Delsarte–Yudin and Cohn–Woo three-point bounds for 57 particles on the sphere S⁴ with the logarithmic repulsion −ln r

N = 57 classical particles lie on the unit sphere in ℝ⁵, and r is the chord between two. The energy E sums −ln r over all 1596 pairs, and E₀ is its minimum.

Bounds are rounded outwards (lower ones down, upper ones up). The percentages that pairs and triples leave or close come from the printed bounds, and shares of the slack are rounded so that they add up.

With t = x·y = 1 − r²/2, a pair has f(t) = −½ ln(2 − 2t). The zonal polynomials of S⁴ are P₁ = t, P₂ = (5t² − 1)/4, P₃ = (7t³ − 3t)/4, P₄ = (21t⁴ − 14t² + 1)/8, P₅ = (33t⁵ − 30t³ + 5t)/8, P₆ = (429t⁶ − 495t⁴ + 135t² − 5)/64, … By the addition theorem, each structure factor S_k = 1 + (2/57) Σ_pairs P_k(t) is a sum of squares. For h = Σ c_k P_k,
E = 1624.5 c₀ − 28.5 h(1) + Σ_pairs (f − h) + 28.5 Σ_(k≥1) c_k S_k,
so E₀ ≥ 1624.5 c₀ − 28.5 h(1) if h ≤ f and c₁, c₂, … ≥ 0.

Where should h touch f? The uniform moments are ⟨t^j⟩ = 0, 1/5, 0, 3/35, 0, 1/21, 0, … If S₁ to S_m vanished, a particle's 56 partners would have Σ t^j = 57⟨t^j⟩ − 1 = −1, 52/5, −1, 136/35, −1, 12/7, −1, … up to j = m. Rule m, the Gauss or Radau quadrature for these sums, puts w partners at each root t of a polynomial. As f's derivatives are nonnegative, its Hermite interpolant there is an h ≤ f. Each has c_k ≥ 0, and proves E₀ ≥ 28.5 Σ w f. The last column is the rule's own 1 + Σ w P_(m+1)(t), which no real configuration can make negative. All entries are calculated from the unrounded t and w.
m | polynomial | t (w) | f(t) | lower bound | S_(m+1)
1 | 56t + 1 | −0.018 (56) | −0.3554 | −567.3 | −13
2 | (t + 1)(275t − 47) | −1 (9.03), 0.171 (46.97) | −0.6931, −0.2529 | −516.9 | −14
3 | 255t² + 20t − 47 | −0.470 (26.61), 0.392 (29.39) | −0.5393, −0.09787 | −491.03 | −5.0
4 | (t + 1)(329t² − 54t − 47) | −1 (2.51), −0.305 (30.47), 0.469 (23.02) | −0.6931, −0.4796, −0.03023 | −485.84 | −4.4
5 | 259t³ + 70t² − 91t − 10 | −0.696 (10.66), −0.105 (27.76), 0.530 (17.58) | −0.6106, −0.3964, 0.03098 | −483.519 | −0.79
6 | (t + 1)(567t³ + 91t² − 189t − 13) | −1 (0.53), −0.631 (12.25), −0.068 (26.41), 0.538 (16.81) | −0.6931, −0.5912, −0.3792, 0.03965 | −483.335 | 2.2
At m = 7, 147t⁴ + 420t³ + 42t² − 140t − 13 has a root outside (−1, 1). Rule 6 has S₈ = 4.4, S₉ = −1.3, S₁₀ = −0.13, S₁₁ = 1.1, S₁₂ = 1.6. Imposing S_k ≥ 0 up to k = 22 gives −483.291.

For an explicit h of degree 5, round the nodes to −0.7, −0.7, −0.1, −0.1, 0.5, 0.5 (doubled where h is tangent). Calculated unrounded and shown to 6 decimals, f's divided differences are
order 0: −0.611888, −0.611888, −0.394229, −0.394229, 0, 0
order 1: 0.294118, 0.362765, 0.454545, 0.657048, 1
order 2: 0.114412, 0.152967, 0.337504, 0.571587
order 3: 0.064258, 0.15378, 0.390138
order 4: 0.074602, 0.196965
order 5: 0.101969
h = −0.611888 + 0.294118(t + 0.7) + 0.114412(t + 0.7)² + 0.064258(t + 0.7)²(t + 0.1) + 0.074602(t + 0.7)²(t + 0.1)² + 0.101969(t + 0.7)²(t + 0.1)²(t − 0.5)
= −0.346679 + 0.497922t + 0.240642t² + 0.181582t³ + 0.186768t⁴ + 0.101969t⁵
= −0.282542 + 0.600022 P₁ + 0.292123 P₂ + 0.156732 P₃ + 0.07115 P₄ + 0.02472 P₅.
Here f − h = (t + 0.7)²(t + 0.1)²(t − 0.5)² f⁽⁶⁾(ξ)/720 ≥ 0, h(1) = 0.8622 and E₀ ≥ −483.57.

Could real particles follow rule 6? Call its shells A, B, C, D. The polynomials ℓ_a = Σ ℓ_ak P_k that are 1 on shell a and 0 on the others are −0.0173 − 0.18 P₁ − 0.2427 P₂ − 1.08 P₃, 0.2861 − 0.3224 P₁ + 1.7422 P₂ + 2.3507 P₃, 0.3802 − 0.5716 P₁ − 2.7472 P₂ − 1.7953 P₃, 0.351 + 1.074 P₁ + 1.2476 P₂ + 0.5246 P₃. Sums of their products would be uniform averages, so a pair in shell c, at t, would carry 57 Σ ℓ_ak ℓ_bk P_k(t)/n_k − ℓ_a(1)δ_bc − ℓ_b(1)δ_ac triangles with the other sides a and b, where n_k = 1, 5, 14, 30 counts harmonics. The table uses the unrounded t and ℓ, and takes each triangle on one of its sides.
ab on c | Gram determinant | count
AA on A | −4 | 0.711
AB on A | −2.66 | −1.898
AC on A | −1.14 | 2.215
AD on A | −0.213 | −1.496
BB on A | −1.593 | 5.34
BC on A | −0.488 | −7.368
BD on A | −0.009 | 16.178
CC on A | −0.018 | 29.117
CD on A | −0.221 | 2.441
DD on A | −1.158 | −0.312
BB on B | −0.698 | −0.781
BC on B | 0.145 | 4.51
BD on B | 0.343 | 7.29
CC on B | 0.587 | 13.71
CD on B | 0.353 | 8.506
DD on B | −0.343 | 0.313
CC on C | 0.986 | 10.256
CD on C | 0.706 | 8.202
DD on C | 0.377 | 4.614
DD on D | 0.443 | 8.346
The count is negative for AB on A, AD on A, BC on A, DD on A and BB on B. The count is positive, although a negative determinant forbids the triangle, for AA on A, AC on A, BB on A, BD on A, CC on A, CD on A and DD on B.

For three distinct particles x, y, z let u = x·y, v = x·z, p = y·z − uv and q = (1 − u²)(1 − v²). The zonal polynomials of the azimuths about x become Q₀ = 1, Q₁ = p, Q₂ = (4p² − q)/3, Q₃ = 2p³ − pq, Q₄ = (16p⁴ − 12p²q + q²)/5, Q₅ = (16p⁵ − 16p³q + 3pq²)/3, … Averaged over triples, M_k[i, j] = 55⟨u^i v^j Q_k⟩ + ⟨u^(i+j) (1 − u²)^k⟩ is positive semidefinite, by the same addition theorem, and the Gram determinant requires q ≥ p². A semidefinite program adds this up to total degree D, and interval arithmetic verifies its bound.
D | moments | nearest shells t (w) with w > 0.06, uncertified | lower bound | seconds
12 | 101 | …, −0.8 (1.4), −0.67 (7.5), −0.35 (8.3), −0.02 (22.2), 0.54 (16.4) | −483.287 | 2.5
14 | 146 | …, −0.33 (8.3), −0.03 (20.3), 0.14 (1.6), 0.54 (16), 0.62 (0.2) | −483.271 | 3.6
16 | 203 | …, −0.42 (5.3), −0.17 (10.8), 0.02 (15), 0.42 (0.6), 0.55 (15.6) | −483.251 | 12

The best of 1000 numerical descents has, numerically, 11 kinds of site, with t from −0.942 to 0.625. Its verified energy gives −483.251 ≤ E₀ ≤ −483.028. Random positions average −441.26, so the correlation energy (the amount that the upper bound saves) is 41.77. Pairs alone leave 0.63% of the correlation energy. Triples close 1.5% of that at D = 12, 7.6% at D = 14 and 15.2% at D = 16, leaving 0.53%.

At D = 16 the gain over pairs (uncertified) falls to 38% without M₁, 61% without M₂, 51% without M₃, 91% without M₄ and 94% without M₅. It stays above 95% without any one of q ≥ p² and M₀. These tests don't cover the other constraints. S₁ to S₁₀ are 0, 0, 0, 0, 0, 0.0086, 2.9, 2.4, 0.38, 0 in the relaxed optimum (where 0 means under 10⁻⁴) and 0, 3.9×10⁻⁵, 0.0014, 0.0031, 0.033, 0.22, 2.9, 1.9, 0.35, 0.65 in the trial. On the trial, the certificate's slack comes from penalized triangles (30%), M₃ (18%), M₂ (17%), M₄ (16%), M₅ (8%) and smaller terms (11%). No pair's slack can exceed the gap, so interval bounds on it show that a ground state has every r ≥ 0.23.